Bound states of a waveguide dead end with one lead

· · A · · ·
· · B · C ·
· · D E F G
· H I J K ·
← L · M · ·

A to M are unit squares. The arrow continues its row or column to infinity. With hard walls, bound the eigenvalues λₙ of −∇² below the continuum.

Bounds are rounded outwards (lower ones down, upper ones up). Gaps and binding energies come from the printed numbers.

The lead is 1 wide, so the continuum's edge is π² = 9.869604. Hersch's method gives each shared border its own number p, and adds p∫ψ² over that border to the energy on one side and −p∫ψ² on the other, which changes nothing in total. Each piece then separates into intervals with these Robin coefficients at their ends (∞ at walls), and λ₁ is at least the lowest piece's level. The table gives each interval's two coefficients and its ground state, with rounded constants and coordinates measured within the piece, and adds up the exact levels, each rounded down.

piece | x ends: ground state | y ends: ground state | level ≥
A | (∞, ∞): sin(πx) | (−2.7, ∞): sinh(2.67(1−y)) | 9.86 − 7.16 = 2.70
B | (∞, ∞): sin(πx) | (−2.6, 2.7): sinh(2.60(1−y) + 2.0) | 9.86 − 6.76 = 3.10
C | (∞, ∞): sin(πx) | (−2.7, ∞): sinh(2.67(1−y)) | 9.86 − 7.16 = 2.70
D | (∞, −0.2): sin(1.43x) | (−0.4, 2.6): sin(0.810(1−y) + 0.30) | 2.05 + 0.65 = 2.70
E | (0.2, 0.1): cos(0.539x − 0.36) | (0, ∞): cos(πy/2) | 0.29 + 2.46 = 2.75
F | (−0.1, 2.7): sin(1.09(1−x) + 0.39) | (0.1, 2.7): sin(1.23(1−y) + 0.43) | 1.19 + 1.50 = 2.69
G | (−2.7, ∞): sinh(2.67(1−x)) | (∞, ∞): sin(πy) | −7.16 + 9.86 = 2.70
H | (∞, −1.6): sinh(1.43x) | (1.8, ∞): sin(2.25(1−y)) | −2.04 + 5.04 = 3.00
I | (1.6, −0.8): sinh(0.617x + 0.41) | (∞, 0.4): sin(1.79y) | −0.39 + 3.20 = 2.81
J | (0.8, 0.8): cos(1.19x − 0.59) | (2.7, 0): cos(1.16(1−y)) | 1.40 + 1.35 = 2.75
K | (−0.8, ∞): sin(0.759(1−x)) | (∞, −0.1): sin(1.50y) | 0.57 + 2.26 = 2.83
L | (2.67, ∞): sin(2.41(1−x)) | (∞, −1.8): sinh(1.68y) | 5.79 − 2.82 = 2.97
M | (∞, ∞): sin(πx) | (∞, −2.7): sinh(2.67y) | 9.86 − 7.16 = 2.70

The lead at L, with p = −2.67, has π² − 2.67² ≥ 2.74. So λ₁ ≥ 2.69.

Cutting off a lead 1.5 widths down with a Robin wall of coefficient κ leaves a tail that costs at least its threshold minus κ². So λₙ is at least the smaller of that and the cut region's n-th level, which finite elements bound by Lehmann–Goerisch. The same functions, with tails that decay at the rate κ, give upper bounds. Binding is the edge minus the upper bound.

n | κ | lower | upper | binding/edge | gap/binding
1 | 2.617 | 3.01448 | 3.01451 | 69.5% | 0.00044%
2 | 2.055 | 5.64492 | 5.64499 | 42.8% | 0.0017%
3 | 1.364 | 8.00749 | 8.00766 | 18.9% | 0.0091%
4 | 1.181 | 8.47373 | 8.47399 | 14.1% | 0.019%
5 | 0.1186 | 9.85521 | 9.85550 | 0.14% | 2.1%

Neumann cuts at the arrows' tails leave level 6 at or above 10.95, so exactly five levels lie below the edge. The maps give the trial probabilities in percent (uncertified), with the sign of ψ, or ± where both signs matter.

n = 1, with under 1% in the lead:
 · <1  ·  ·  ·
 · <1  · <1  ·
 · 10 26 13 <1
<1 10 31  9  ·
<1  ·  1  ·  ·

n = 2, with under 1% in the lead:
  ·  <1   ·   ·   ·
  ·  −1   ·  +2   ·
  · −17  ±7 +32  +2
 −2 −19  ±6 +12   ·
 <1   ·  <1   ·   ·

n = 3, with 1% in the lead:
  ·  <1   ·   ·   ·
  ·  −2   ·  −4   ·
  · −13  ±4 −20  −3
 −4  ±4 +31  +5   ·
 −3   ·  +6   ·   ·

n = 4, with 9% in the lead:
  ·  <1   ·   ·   ·
  ·  −2   ·  <1   ·
  ·  −9  −7  <1  <1
+30  +9  ±3  +1   ·
+29   ·  +1   ·   ·

n = 5, with 54% in the lead:
  ·  <1   ·   ·   ·
  ·  −2   ·  +2   ·
  ·  ±3  −7  +5  +2
 ±1 +12  ±3  <1   ·
 −8   ·  +1   ·   ·